Ground-state bootstrap of coupled anharmonic modes

On the whole of ℝ², with ħ = 1, H = ½(p_x² + p_y²) + V and
  V = −0.5(x² + y²) + (x⁴ + y⁴) + 0.5(x² − y²)² + x².
Bound the ground energy E₀ on both sides.

Bounds, including derived ones, are rounded outwards (lower ones down, upper ones up). Widths, growth factors and percentages come from the printed numbers, and keep two significant digits.

Expanded, V = 1.5x⁴ − x²y² + 1.5y⁴ + 0.5x² − 0.5y². The ground state is invariant under y → −y and x → −x. The partial derivatives of V are
  V_x = 6x³ − 2xy² + x
  V_y = −2x²y + 6y³ − y
Stationarity, ⟨[H, O]⟩ = 0, gives
  O = xp_x: ⟨p_x²⟩ = 6⟨x⁴⟩ − 2⟨x²y²⟩ + ⟨x²⟩
  O = yp_y: ⟨p_y²⟩ = −2⟨x²y²⟩ + 6⟨y⁴⟩ − ⟨y²⟩
So E₀ = ⟨ε⟩, with ε = 4.5x⁴ − 3x²y² + 4.5y⁴ + x² − y².

Every state has ⟨O†O⟩ ≥ 0, and the ground state also has ⟨O†[H, O]⟩ ≥ 0, as O cannot lower its energy. For O = ∂_x + W, with a polynomial W, these are ⟨P⟩ ≥ 0 and ⟨N⟩ ≥ 0, where
  P = xV_x + W² − W_x, N = ½V_xx − 2WV_x + 0.5|∇W|², and likewise in the other variables.

From below:
  O = ∂_x + 1.5x: P₁ = 6x⁴ − 2x²y² + 3.25x² − 1.5
  O = ∂_y + 1.1y: P₂ = −2x²y² + 6y⁴ + 0.21y² − 1.1
  ε − 0.5P₁ − 0.5P₂ = 1.5x⁴ − x²y² + 1.5y⁴ − 0.625x² − 1.105y² + 1.3
This equals 0.9 + vᵀGv, where the positive pivots of G's Gaussian elimination show that it is a sum of squares:
  v = (y², x², 1), G = [1.5, −0.5, −0.5525; −0.5, 1.5, −0.3125; −0.5525, −0.3125, 0.4], pivots ≈ 1.5, 1.3, 0.011
Hence E₀ ≥ 0.9.

From above:
  O = ∂_x + 3.1x: N₃ = −37.2x⁴ + 12.4x²y² + 2.8x² − y² + 5.305
  O = ∂_y + 3.3y: N₄ = 13.2x²y² − 39.6y⁴ − x² + 15.6y² + 4.945
  −ε − 0.17N₃ − 0.14N₄ = 1.824x⁴ − 0.956x²y² + 1.044y⁴ − 1.336x² − 1.014y² − 1.59415
This equals −2.4 + vᵀGv:
  v = (y², x², 1), G = [1.044, −0.478, −0.507; −0.478, 1.824, −0.668; −0.507, −0.668, 0.80585], pivots ≈ 1.0, 1.6, 0.055
Hence E₀ ≤ 2.4.

Give weight 1 to x and y and weight 2 to each momentum. Both conditions, for all O up to a total weight, and stationarity, for products of two such O, form a semidefinite program in the moments. Its least and greatest ⟨H⟩ bound E₀, and its duals are checked exactly. The width between the bounds is relative to the zero-point energy, E₀ − min V ≈ 1.49.

constraints | free moments | lower | upper | width | seconds
⟨V⟩ with position moments only | 5 | −0.0417 | none | — | 0.03
weight 2, without ⟨O†[H, O]⟩ ≥ 0 | 5 | 0.91 | none | — | 0.03
weight 2 (8 operators) | 5 | 0.91 | 2.35 | 0.97 | 0.04
weight 3 (16 operators) | 10 | 1.4419 | 1.526 | 0.056 | 0.06
weight 4 (30 operators) | 16 | 1.449071 | 1.4510 | 0.0013 | 0.1
weight 5 (50 operators) | 25 | 1.44913754 | 1.4491425 | 3.3×10⁻⁶ | 0.2
weight 6 (80 operators) | 35 | 1.44913798 | 1.44913803 | 3.4×10⁻⁸ | 0.9

Trial states give E₀ ≤ 1.4508 (Hartree product) and E₀ ≤ 1.44913799 (44 oscillator states a variable). The bootstrap's upper bound passes the first at weight 5.

With constraints left out at weight 4, each bound's distance from the opposite end of the best interval, [1.44913798, 1.44913799], grows by the factor in brackets:

restriction | lower | upper
no product of two momenta | 1.44873 (×6.1) | 1.4514 (×1.2)
no O above weight 2 mixes variables | 1.4465 (×39) | 1.464 (×8.0)
⟨O†O⟩ only without momenta | 1.00 (×6700) | 1.65 (×110)
⟨O†[H, O]⟩ ≥ 0 only to weight 3, stationarity kept | 1.4419 (×110) | 1.526 (×41)
no O of weight 4 acts on x | 1.4466 (×38) | 1.485 (×19)

The same constraints bound other means. The further columns are uncertified.

mean of | certified at weight 4 | a loose optimum at weight 2, without ⟨O†[H, O]⟩ ≥ 0 | Hartree product state
x² | [0.24182, 0.24255] | 0.34 | 0.24
y² | [0.2903, 0.2926] | 0.47 | 0.29
x²y² | [0.0734, 0.0745] | 0.16 | 0.071
x⁴ | [0.15973, 0.16003] | 0.12 | 0.16
p_x² | [1.0531, 1.0542] | 0.73 | 1.05

The covariance of x² and y² is in [0.0024, 0.0043], so they are correlated. O = y + 0.04x²y − 0.11y³ has zero mean, ⟨O[H, O]⟩ ≤ 0.4254 and ⟨O²⟩ ≥ 0.2499, so E₁ − E₀ ≤ 1.703 (diagonalization gives 1.684). A Gaussian with variances 0.23 and 0.27 gives E₀ ≤ 1.4905, above the best upper bound by 2.8% of the zero-point energy.